Barta and Temple with polynomials for a quadratic-plus-quartic potential in a box

(a) A particle in the interval 0 < x < 1, with ψ = 0 on the boundary, has H = −d²/dx² + V with V = 8x² − 2x⁴ (ħ²/2m = 1). E₀ is its lowest energy. Enclose E₀.
(b) As in (a), with V = 8x² − 8x⁴.

Bounds are rounded outwards (lower ones down, upper ones up), the second level without V is rounded down, and energy variances are rounded up. Gaps and percentages come from the rounded numbers as printed.

(a) Writing ψ = xf(x) makes f a radial function in 3 dimensions, with ∇²f = f″ + 2f′/x and weight x².

If f > 0 inside, Barta's inequality gives E₀ ≥ inf U, where U = Hf/f.

For f = (1 − x²)(1 − 3x²/7) = 1 − 10x²/7 + 3x⁴/7, Hf = 60/7 − 4x²/7 − 94x⁴/7 + 44x⁶/7 − 6x⁸/7, and
  (7 − 3x²)(U − 60/7) = 572x²/7 − 38x⁴ + 6x⁶ = 6x²(x² − 19/6)² + 905x²/42 ≥ 0
so E₀ ≥ 60/7 > 8.571.

For f = (1 − x²)(1 − 9x²/10 + 2x⁴/5) = 1 − 19x²/10 + 13x⁴/10 − 2x⁶/5, Hf = 57/5 − 18x² − 2x⁴/5 + 71x⁶/5 − 29x⁸/5 + 4x¹⁰/5, and
  (1 − x)(1 + x)(10 − 9x² + 4x⁴)(U − 57/5) = 183x²/5 − 761x⁴/5 + 938x⁶/5 − 58x⁸ + 8x¹⁰ = x²(x² − 1/2)²[8(x² − 25/8)² + 5305/104] + (1681/260)x²(x² − 67/82)² ≥ 0
so E₀ ≥ 57/5 = 11.4.

Without V the second level of this sector is 4π² > 39. As
  V = 8x² − 2x⁴ = x²(8 − 2x²) ≥ 0
H's second level is E₁ ≥ 39 = ρ. If E₁ ≥ ρ, then (H − E₀)(H − ρ) ≥ 0, so a state of mean energy η < ρ and variance σ² gives Temple's bounds η − σ²/(ρ − η) ≤ E₀ ≤ η.

For f = 1 − 3x²/2 + x⁴/2, (H − 12)f = −3 + 16x² − 20x⁴ + 7x⁶ − x⁸. Averaging over the normalized measure, ⟨xⁿ⟩ = 3/(n + 3). Then
  ‖f‖² = ⟨1 − 3x² + 13x⁴/4 − 3x⁶/2 + x⁸/4⟩ = 1 − 9/5 + 39/28 − 1/2 + 3/44 = 62/385
  (f, (H − 12)f) = ⟨−3 + 41x²/2 − 91x⁴/2 + 45x⁶ − 43x⁸/2 + 5x¹⁰ − x¹²/2⟩ = −3 + 123/10 − 39/2 + 15 − 129/22 + 15/13 − 1/10 = −7/715
  ‖(H − 12)f‖² = ⟨9 − 96x² + 376x⁴ − 682x⁶ + 630x⁸ − 312x¹⁰ + 89x¹² − 14x¹⁴ + x¹⁶⟩ = 9 − 288/5 + 1128/7 − 682/3 + 1890/11 − 72 + 89/5 − 42/17 + 3/19 = 192133/373065
so η = 12 + (−7/715)/(62/385) = 9623/806 and σ² = (192133/373065)/(62/385) − (49/806)² < 3.2. Thus E₀ ≥ 9623/806 − 3.2/(39 − 9623/806) > 11.820.

So 11.820 ≤ E₀ ≤ 11.940, a gap of 1.2% of the kinetic energy (9.92). Numerically (uncertified) E₀ ≈ 11.8538. On the same scale the lower bounds 8.571, 11.400 and 11.820 miss it by 33%, 4.6% and 0.34%, and the upper by 0.87%.

(b) For f = (1 − x²)(1 − 3x²/7) = 1 − 10x²/7 + 3x⁴/7, Hf = 60/7 − 4x²/7 − 136x⁴/7 + 104x⁶/7 − 24x⁸/7, and
  (7 − 3x²)(U − 60/7) = 572x²/7 − 80x⁴ + 24x⁶ = 24x²(x² − 5/3)² + 316x²/21 ≥ 0
so E₀ ≥ 60/7 > 8.571.

For f = (1 − x²)(1 − 4x²/5 + 11x⁴/30) = 1 − 9x²/5 + 7x⁴/6 − 11x⁶/30, Hf = 54/5 − 46x²/3 − 7x⁴ + 356x⁶/15 − 184x⁸/15 + 44x¹⁰/15, and
  (1 − x)(1 + x)(30 − 24x² + 11x⁴)(U − 53/5) = 6 + 562x²/5 − 581x⁴ + 4143x⁶/5 − 368x⁸ + 88x¹⁰ = x²(x² − 1/2)²[88(x² − 35/22)² + 16713/55] + (78/5)(x² − 385/624)² + 307/4992 ≥ 0
so E₀ ≥ 53/5 = 10.6.

As
  V = 8x² − 8x⁴ = 8x²(1 − x²) ≥ 0
H's second level is E₁ ≥ 39 = ρ.

For f = 1 − 3x²/2 + x⁴/2, (H − 11)f = −2 + 29x²/2 − 51x⁴/2 + 16x⁶ − 4x⁸. Averaging over the normalized measure, ⟨xⁿ⟩ = 3/(n + 3). Then
  ‖f‖² = ⟨1 − 3x² + 13x⁴/4 − 3x⁶/2 + x⁸/4⟩ = 1 − 9/5 + 39/28 − 1/2 + 3/44 = 62/385
  (f, (H − 11)f) = ⟨−2 + 35x²/2 − 193x⁴/4 + 123x⁶/2 − 163x⁸/4 + 14x¹⁰ − 2x¹²⟩ = −2 + 21/2 − 579/28 + 41/2 − 489/44 + 42/13 − 2/5 = 193/5005
  ‖(H − 11)f‖² = ⟨4 − 58x² + 1249x⁴/4 − 1607x⁶/2 + 4521x⁸/4 − 932x¹⁰ + 460x¹² − 128x¹⁴ + 16x¹⁶⟩ = 4 − 174/5 + 3747/28 − 1607/6 + 1233/4 − 2796/13 + 92 − 384/17 + 48/19 = 131939/440895
so η = 11 + (193/5005)/(62/385) = 9059/806 and σ² = (131939/440895)/(62/385) − (193/806)² < 1.81. Thus E₀ ≥ 9059/806 − 1.81/(39 − 9059/806) > 11.174.

So 11.174 ≤ E₀ ≤ 11.240, a gap of 0.67% of the kinetic energy (9.88). Numerically (uncertified) E₀ ≈ 11.2091. On the same scale the lower bounds 8.571, 10.600 and 11.174 miss it by 27%, 6.2% and 0.36%, and the upper by 0.31%.